Bounding an observable with 2-RDM conditions: 6 electrons in 7 orbitals of the anion N=C=C[S-] with its N–C2 bond stretched to 3.00 Å

The anion C₂H₂NS⁻ (SMILES N=C=C[S-], with its heavy atoms numbered from the left), with its N–C2 bond stretched from 1.24 to 3.00 Å. Bond lengths in Å: C2–C3 1.30. We keep 6 electrons in 7 atom-centred combinations of RHF/6-31G orbitals, and freeze the other 32. They are 1 = sp(C2→C3), 2 = sp(C3→C2), 3 = sp(C2), 4 = p(C2), 5 = p(C3), 6 = p(N), 7 = p′(C2).

H = Σ h_pq E_pq + ½ Σ (pq|rs)(E_pq E_rs − δ_qr E_ps), where E_pq = a_p†a_q + b_p†b_q, and a and b annihilate up and down electrons. Our bounds are for this finite model, defined by these rounded integrals, with h_pq = h_qp, (pq|rs) = (qp|rs) = (rs|pq) and all others zero. Repulsion integrals under 3 were replaced by their mean field. All energies are in millihartree.
h11 = −2827, h22 = −2475, h33 = −2538, h44 = −2489, h55 = −2041, h66 = −798, h77 = −2463, h12 = −710, h13 = −110, h14 = 2, h16 = −12, h17 = −8, h23 = −7, h24 = −1, h25 = −1, h26 = 14, h27 = −9, h34 = −1, h35 = −1, h36 = 26, h37 = −1, h45 = −141, h67 = 1
(11|11) = 846, (11|22) = 561, (11|33) = 530, (11|44) = 616, (11|55) = 410, (11|66) = 168, (11|77) = 616, (22|22) = 841, (22|33) = 346, (22|44) = 408, (22|55) = 624, (22|66) = 136, (22|77) = 419, (33|33) = 640, (33|44) = 543, (33|55) = 277, (33|66) = 214, (33|77) = 543, (44|44) = 596, (44|55) = 331, (44|66) = 178, (44|77) = 535, (55|55) = 613, (55|66) = 123, (55|77) = 335, (66|66) = 729, (66|77) = 176, (77|77) = 595
(12|12) = 16, (13|13) = 23, (14|14) = 75, (15|15) = 3, (17|17) = 70, (23|23) = 22, (24|24) = 4, (25|25) = 77, (27|27) = 3, (34|34) = 83, (35|35) = 3, (37|37) = 84, (45|45) = 5, (47|47) = 30
(11|12) = 31, (11|13) = 20, (11|16) = −7, (11|17) = 7, (11|23) = −14, (11|36) = 4, (22|12) = 27, (22|13) = 16, (22|16) = −4, (22|17) = 5, (22|23) = −84, (22|45) = −4, (33|12) = −11, (33|13) = −30, (33|23) = 45, (33|36) = 3, (33|45) = −12, (44|12) = 7, (44|13) = 16, (44|16) = −3, (44|17) = 6, (44|23) = 13, (44|36) = 3, (44|45) = −5, (55|12) = 5, (55|13) = 17, (55|23) = −57, (55|45) = −9, (66|12) = −4, (66|13) = −14, (66|16) = −4, (66|23) = 15, (66|26) = 4, (66|36) = 13, (77|12) = 4, (77|13) = 15, (77|16) = −3, (77|17) = 9, (77|23) = 11, (77|36) = 4, (77|37) = 5, (77|45) = −7
(12|13) = 4, (12|23) = −7, (12|45) = 6, (13|23) = −11, (14|15) = 8, (14|24) = 7, (14|25) = 24, (14|34) = 47, (14|35) = −5, (15|24) = 3, (15|25) = 6, (15|34) = 4, (17|37) = 45, (24|25) = 7, (24|34) = 9, (25|34) = 12, (25|35) = −12, (27|37) = 6, (34|35) = −7

We want two-sided bounds on A = E42², twice the amplitude for moving a pair from sp(C3→C2) to p(C2), in the lowest singlet. Which conditions matter for it? The variational 2-RDM (two-electron reduced density matrix) lower bound, or bootstrap, is a semidefinite program. Its unknowns are the one- and two-body moments (expectation values), and it minimizes ⟨H⟩ under conditions that the true state meets. The moments that it finds, the minimizer, need not be those of any state. They can be taken real, and averaged over spin rotations. We start with the sum rules ⟨N⟩ = 6, ⟨E_pq N⟩ = 6⟨E_pq⟩ and ⟨S²⟩ = 0, and with ⟨O†O⟩ ≥ 0 for every O that removes two electrons (the P condition), adds two (Q) or moves one (G). To bound A, we minimize ⟨A⟩ or ⟨−A⟩ instead, with the ceiling ⟨H⟩ ≤ −9639.53, which is just above the energy of the trial state. At each step we try further conditions, going on to larger ones, up to a limit, if none gains much. We shortlist them by their results, and from that list keep the cheapest that narrows the range at least three quarters as much as the best. Tables also give the gain in the energy bound.

For orbital 1, say, α1 = a1†a1, β1 = b1†b1, α1′ = 1 − α1, n1 = E11, m1 = 2 − n1, q1 = n1 − 1, S1 is its spin, and z1, s1 and d1 project on zero, single and double occupation. A configuration lists the number of electrons in each orbital. We compare with a trial state, here the lowest singlet eigenvector, at −9639.542. Its main configurations, with their weights rounded down, are 1121100 34.3%, 0221100 14.2%, 2021100 13.5%, 1122000 9.0%, 1120200 8.3%, 0222000 5.6%. Numbers are computed in floating point unless they are called proved. Proved bounds are rounded outwards. Unproved energies and gains can be off by 1 in their last digit, as we round them so that they add up. Working uses the printed numbers, an expectation value given without working uses the unrounded moments, and a 0 may be a small number rounded.

The trial state has ⟨A⟩ = −0.0072. Adding λA to H, made Hermitian, would change its energy by λ⟨A⟩ − ½χλ² to second order, with χ = 0.0573 per hartree. So actual states with a small extra energy g can shift ⟨A⟩ by about √(2χg). P, Q and G bound the energy by −9646.916, which is g = 7.386 below the ceiling, and that suggests a range of ±0.0291. Diagonalizing H + λA for all λ shows that actual singlet states within that g shift it by −0.0304 and +0.0295 at most.

Step 1. The range is −0.0477 to 0.0364, a width of 0.0841. We always look at the end that is further from the trial state's value. Here that is the upper end, the minimizer of ⟨−A⟩. We show a few of the moments, rounded, in units of 10⁻⁴. We mostly pick ones that differ a lot from the trial state's, or that A or a test below depends on.
moment | meaning | trial state | minimizer
d7 | p′(C2) doubly occupied | 164 | 205
s4 | p(C2) singly occupied | 6532 | 6376
S1·S4 | spin correlation of sp(C2→C3) and p(C2) | 176 | 284
S3·S5 | spin correlation of sp(C2) and p(C3) | −16 | −88
S4·S5 | spin correlation of p(C2) and p(C3) | −4884 | −4807
E42² | a pair from sp(C3→C2) to p(C2) | −72 | 364
E43² | a pair from sp(C2) to p(C2) | −274 | −678
Against the trial state, the minimizer changes the terms of H that move no electrons by −6.25. Among the others, it saves most on moving a pair from sp(C2) to p(C2) (−3.35), then an electron from sp(C2) to sp(C2→C3) (−2.67), then two electrons from sp(C2→C3) and sp(C2) to p′(C2) (−2.67).

To find the numbered tests, we scan thousands of simple inequalities at the minimizer, and pick a few that it breaks, favouring short ones with a large estimated gain.

(1) X = α4 + α5 − β4 takes integer values, so X(X − 1) ≥ 0.
⟨½X(X − 1)⟩ = ⟨β4 − α4β4 + α4α5 − β4α5⟩ = 5071 − 1883 + 39 − 3243 = −16, which is impossible. The trial state gives 9.8.

Erdahl's T1 condition is ⟨O†O + OO†⟩ ≥ 0 for any sum O of products of three annihilators. The three-body terms cancel.
(2) This tests the spins and occupations of sp(C2→C3), sp(C3→C2) and p(C2) with the T1 operators u = a1a2b4 and v = b1a2a4, writing (u,v) for ⟨u†v + vu†⟩.
(u,u) = ⟨α1α2β4 + α1′α2′β4′⟩ = ⟨1 − α1 − α2 − β4 + α1α2 + α1β4 + α2β4⟩ = 10000 − 4944 − 5048 − 5071 + 10 + 2250 + 2800 = −3, which is already impossible
(v,v) = ⟨β1α2α4 + β1′α2′α4′⟩ = ⟨1 − β1 − α2 − α4 + β1α2 + β1α4 + α2α4⟩ = 10000 − 4944 − 5048 − 5071 + 2813 + 2250 + 2611 = 2611
(u,v) = ⟨−a1†b4†b1a4⟩ = 189
For O = 13u − v, (O,O) = 169(−3) + 2611 − 26(189) = −2810, which is impossible. The trial state gives 3088.

(3) W = S5·S7 − 3 S1·S7 vanishes unless p′(C2) has an unpaired electron. If only orbital 5 has one too, W ≥ −¾, and if only 1 has, W ≥ −¾. If both have, W is −½ in the quartet and ½ ± ½√13 in the doublets. So, rounding down, W ≥ −(11/8) s7.
⟨(11/8) s7 + S5·S7 − 3 S1·S7⟩ = (11/8)(39) + (−23) − 3(20) ≈ −29.4, which is impossible. The trial state gives 1.7.

T2 is like T1, but for products of a creator followed by two annihilators. Braces limit O to some orbitals. Three sets in braces give the orbitals for each of O's three factors. Doublet or quartet limits O to that spin. We can ask that a few orbitals have a positive reduced density matrix, with only the electron numbers and spins that the other orbitals can complete. Its higher moments are new unknowns, shared with any other condition on those orbitals. The Brillouin conditions are ⟨[H, E_pq]⟩ = 0, which holds in any eigenstate.
A condition's cost is its number of Lagrange multipliers: one for an equation or inequality, and r(r + 1)/2 for each spin block with r rows, which makes 3724 for P, Q and G.
To search for good orbitals for a type of condition, we estimate the gains of many choices for the end that we look at, solve with up to three of the most promising, and list the best for that end. Other candidates may just take the orbitals of a numbered test. In all we solve with 12 conditions, and list 8.
condition | cost | energy gain | least ⟨A⟩ | greatest ⟨A⟩ | width
(1) alone | 1 | 0.000 | −0.0472 | 0.0360 | 0.0832
(2) with any coefficients | 3 | 0.000 | −0.0468 | 0.0355 | 0.0823
Brillouin conditions | 21 | 0.000 | −0.0474 | 0.0361 | 0.0835
density matrix of {1,5,7} | 105 | 0.015 | −0.0476 | 0.0362 | 0.0838
(2) for every choice of orbitals | 210 | 0.000 | −0.0468 | 0.0354 | 0.0822
T2 on {1,2,3}†{1,4}{2,4} | 276 | 0.053 | −0.0459 | 0.0341 | 0.0800
T2 on {1,2,3} | 423 | 0.169 | −0.0465 | 0.0346 | 0.0811
doublet T1 on {2,4,5}{1,3,4,5}{2,3,4,5} | 630 | 1.738 | −0.0415 | 0.0261 | 0.0676
The Brillouin conditions close 0% of the energy gap, and 1% of the range. We keep doublet T1 on {2,4,5}{1,3,4,5}{2,3,4,5}.

Step 2. We look at the lower end, the minimizer of ⟨A⟩.
moment | meaning | trial state | minimizer
d7 | p′(C2) doubly occupied | 164 | 198
s4 | p(C2) singly occupied | 6532 | 6253
S3·S4 | spin correlation of sp(C2) and p(C2) | 14 | 87
E41² | a pair from sp(C2→C3) to p(C2) | −106 | −495
E42² | a pair from sp(C3→C2) to p(C2) | −72 | −415

(4) This tests the spins and occupations of p(C2), p(C3) and p(N) with the T2 operators u = b4†a4a5, v = b6†a5a6 and w = b2†a2a5.
(u,u) = ⟨α4β4′α5 + α4′β4α5′⟩ = ⟨β4 − α4β4 + α4α5 − β4α5⟩ = 5055 − 1929 + 26 − 3159 = −7, which is already impossible
(v,v) = ⟨α5α6β6′ + α5′α6′β6⟩ = ⟨β6 + α5α6 − α5β6 − α6β6⟩ = 258 + 96 − 66 − 1 = 287
(w,w) = ⟨α2β2′α5 + α2′β2α5′⟩ = ⟨β2 − α2β2 + α2α5 − β2α5⟩ = 5037 − 2265 + 2378 − 2239 = 2911
(u,v) = ⟨a4†b6†b4a6⟩ = 57
(u,w) = ⟨−a2†b4†b2a4⟩ = −146
(v,w) = ⟨a2†b6†b2a6⟩ = 10
For O = 20u − 4v + w, (O,O) = 400(−7) + 16(287) + 2911 − 160(57) + 40(−146) − 8(10) = −10337, which is impossible. The trial state gives 2721.

(5) W = S6·S7 − S1·S7 vanishes unless p′(C2) has an unpaired electron. If only orbital 6 has one too, W ≥ −¾, and if only 1 has, W ≥ −¼. If both have, W is 0 in the quartet and ±½√3 in the doublets. So, rounding down, W ≥ −⅞ s7.
⟨⅞ s7 + S6·S7 − S1·S7⟩ = ⅞(54) + (−43) − 19 = −14.75, which is impossible. The trial state gives 0.9.

T2′ extends T2 by letting each of its two squares add its own single annihilators, on any of the same orbitals, to O.
We solve with 24 conditions, and list 10. From a long list like this one we also drop some at random, but never the best of all for that end.
condition | cost | energy gain | least ⟨A⟩ | greatest ⟨A⟩ | width
(4) alone | 1 | 0.000 | −0.0404 | 0.0261 | 0.0665
Brillouin conditions | 21 | 0.019 | −0.0405 | 0.0254 | 0.0659
(5) for every choice of orbitals | 210 | 0.014 | −0.0413 | 0.0261 | 0.0674
T2 on {1,3,4}†{5}{1,3,4} | 216 | 0.027 | −0.0403 | 0.0259 | 0.0662
T2 on {2,4,6}†{5}{2,4,6} | 216 | 0.000 | −0.0402 | 0.0260 | 0.0662
T1 on {2,4}{2,4,7}{1,3,5,6,7} | 832 | 0.783 | −0.0383 | 0.0235 | 0.0618
T2′ on {1,3,6,7}†{3,7}{3,6,7} | 898 | 0.164 | −0.0402 | 0.0256 | 0.0658
density matrix of {1,2,3,4} | 902 | 2.848 | −0.0263 | 0.0116 | 0.0379
T2 on {1,2,3,4}†{2,5}{1,3,4,5} | 2236 | 1.213 | −0.0349 | 0.0226 | 0.0575
T2′ on {1,2,4,5}†{1,2,4}{2,4,5} | 2380 | 0.389 | −0.0370 | 0.0232 | 0.0602
We keep the density matrix of {1,2,3,4}.

Step 3. We look at the lower end, the minimizer of ⟨A⟩.
moment | meaning | trial state | minimizer
z3 | sp(C2) empty | 167 | 200
m3n6 | holes in sp(C2) times electrons in p(N) | 313 | 475
S3·S4 | spin correlation of sp(C2) and p(C2) | 14 | 63
E42² | a pair from sp(C3→C2) to p(C2) | −72 | −263
E52² | a pair from sp(C3→C2) to p(C3) | −104 | −373

(6) W = 5 S3·S6 − 3 S3·S4 vanishes unless sp(C2) has an unpaired electron. If only orbital 6 has one too, W ≥ −15/4, and if only 4 has, W ≥ −¾. If both have, W is ½ in the quartet and −4 or 3 in the doublets. So W ≥ −4 s3.
⟨4 s3 + 5 S3·S6 − 3 S3·S4⟩ = 4(363) + 5(−261) − 3(63) = −42, which is impossible. The trial state gives 134.

(7) This tests the amplitude for moving a pair from sp(C2) to p′(C2) with the T1 operators u = a3b3a6, v = a4b4a6 and w = a6a7b7.
(u,u) = ⟨α3β3α6 + α3′β3′α6′⟩ = ⟨α6 + α3′β3′ − α3′α6 − β3′α6⟩ = 173
(v,v) = ⟨α4β4α6 + α4′β4′α6′⟩ = ⟨1 − α4 − β4 − α6 + α4β4 + α4α6 + β4α6⟩ = 1750
(w,w) = ⟨α6α7β7 + α6′α7′β7′⟩ = ⟨1 − α6 − α7 − β7 + α6α7 + α6β7 + α7β7⟩ = 9630
(u,v) = ⟨a4†b4†b3a3⟩ = −209
(u,w) = ⟨a7†b7†b3a3⟩ = −1252
(v,w) = ⟨a7†b7†b4a4⟩ = −20
For O = 8u + v + w, (O,O) = 64(173) + 1750 + 9630 + 16(−209) + 16(−1252) + 2(−20) = −964, which is impossible. The trial state gives 863.

A triangle inequality says that the probabilities of an occupation pattern on three spin orbitals and of its opposite have a nonnegative sum.
We solve with 25 conditions, and list 10.
condition | cost | energy gain | least ⟨A⟩ | greatest ⟨A⟩ | width
(7) with any coefficients | 6 | 0.069 | −0.0260 | 0.0115 | 0.0375
Brillouin conditions | 21 | 0.100 | −0.0257 | 0.0112 | 0.0369
(6) for every choice of orbitals | 210 | 0.026 | −0.0262 | 0.0116 | 0.0378
T1 on {3,4,6,7} | 220 | 0.182 | −0.0256 | 0.0111 | 0.0367
all triangle inequalities | 728 | 0.018 | −0.0263 | 0.0116 | 0.0379
T2′ on {3,4,5}†{3,4,5}{3,4,7} | 1446 | 0.231 | −0.0254 | 0.0108 | 0.0362
density matrices of {1,3,4,5} and {2,3,4,5} | 1804 | 1.583 | −0.0192 | 0.0048 | 0.0240
T1 on {3,4,7}{1,3,4,6,7}{1,2,4,5,6,7} | 3646 | 0.740 | −0.0233 | 0.0090 | 0.0323
all of T1 | 6958 | 1.345 | −0.0206 | 0.0062 | 0.0268
T2′ on {2,3,4,5,7}†{2,3,4,5}{3,4,5,7} | 9150 | 1.054 | −0.0234 | 0.0073 | 0.0307
We keep the density matrices of {1,3,4,5} and {2,3,4,5}.

Step 4. We look at the lower end, the minimizer of ⟨A⟩. The unit is now 10⁻⁵.
moment | meaning | trial state | minimizer
d7 | p′(C2) doubly occupied | 1644 | 1751
q4n7 | excess electrons in p(C2) times electrons in p′(C2) | 182 | −217
S4·S5 | spin correlation of p(C2) and p(C3) | −48844 | −48223
E42² | a pair from sp(C3→C2) to p(C2) | −719 | −1923
E52² | a pair from sp(C3→C2) to p(C3) | −1042 | −2860

(8) This tests the amplitude for moving two electrons from sp(C3→C2) and p(C2) to p(C3) and p′(C2) with the T2 operators u = b7†a5a7, v = b7†a4a7 and w = b7†a2a4.
(u,u) = ⟨α5α7β7′ + α5′α7′β7⟩ = ⟨β7 + α5α7 − α5β7 − α7β7⟩ = 28
(v,v) = ⟨α4α7β7′ + α4′α7′β7⟩ = ⟨β7 + α4α7 − α4β7 − α7β7⟩ = 42
(w,w) = ⟨α2α4β7′ + α2′α4′β7⟩ = ⟨β7 + α2α4 − α2β7 − α4β7⟩ = 26635
(u,v) = ⟨a5†a4α7 − a5†a4β7⟩ = −35
(u,w) = ⟨a5†a7†a4a2⟩ = −829
(v,w) = ⟨−a7†a2α4 + a7†a2β7⟩ = −357
For O = 20u + 14v + w, (O,O) = 400(28) + 196(42) + 26635 + 560(−35) + 40(−829) + 28(−357) = −16689, which is impossible. The trial state gives 15472.

We solve with 19 conditions, and list 10.
condition | cost | energy gain | least ⟨A⟩ | greatest ⟨A⟩ | width
(8) alone | 1 | 0.009 | −0.0192 | 0.0048 | 0.0240
Brillouin conditions | 21 | 0.102 | −0.0187 | 0.0043 | 0.0230
T2 on {7}†{2,7}{4,5} | 46 | 0.011 | −0.0192 | 0.0047 | 0.0239
T1 on {1,2,4,5} | 220 | 0.007 | −0.0192 | 0.0048 | 0.0240
quartet T1 | 630 | 0.132 | −0.0185 | 0.0041 | 0.0226
density matrix of {1,2,3,7} | 902 | 0.256 | −0.0179 | 0.0032 | 0.0211
T1 on {3,4,5}{1,2,3,5,6}{1,2,4,5,6} | 2143 | 0.181 | −0.0182 | 0.0040 | 0.0222
T1 on {1,2,3,4,5,6} | 2695 | 0.200 | −0.0181 | 0.0039 | 0.0220
T2′ on {1,2,4,7}†{1,5,7}{1,2,4,5,7} | 5131 | 0.065 | −0.0189 | 0.0045 | 0.0234
all of T1 | 6958 | 0.432 | −0.0168 | 0.0024 | 0.0192
We keep all of T1.

For comparison, we add whole conditions to P, Q and G in place of ours.
condition | cost | energy gap | width | width with the Brillouin conditions too
all of T1 | 6958 | 2.063 | 0.0381 | 0.0380
all of T2′ | 74781 | 0.114 | 0.0077 | 0.0077

For the conditions that we kept, the Lagrange multipliers write A and −A as constants plus terms with nonnegative expectation values (sum-of-squares certificates, too long to print). Rounding them and the trial state, checking in exact arithmetic and rounding the result outwards proves −0.0169 ≤ ⟨A⟩ ≤ 0.0024.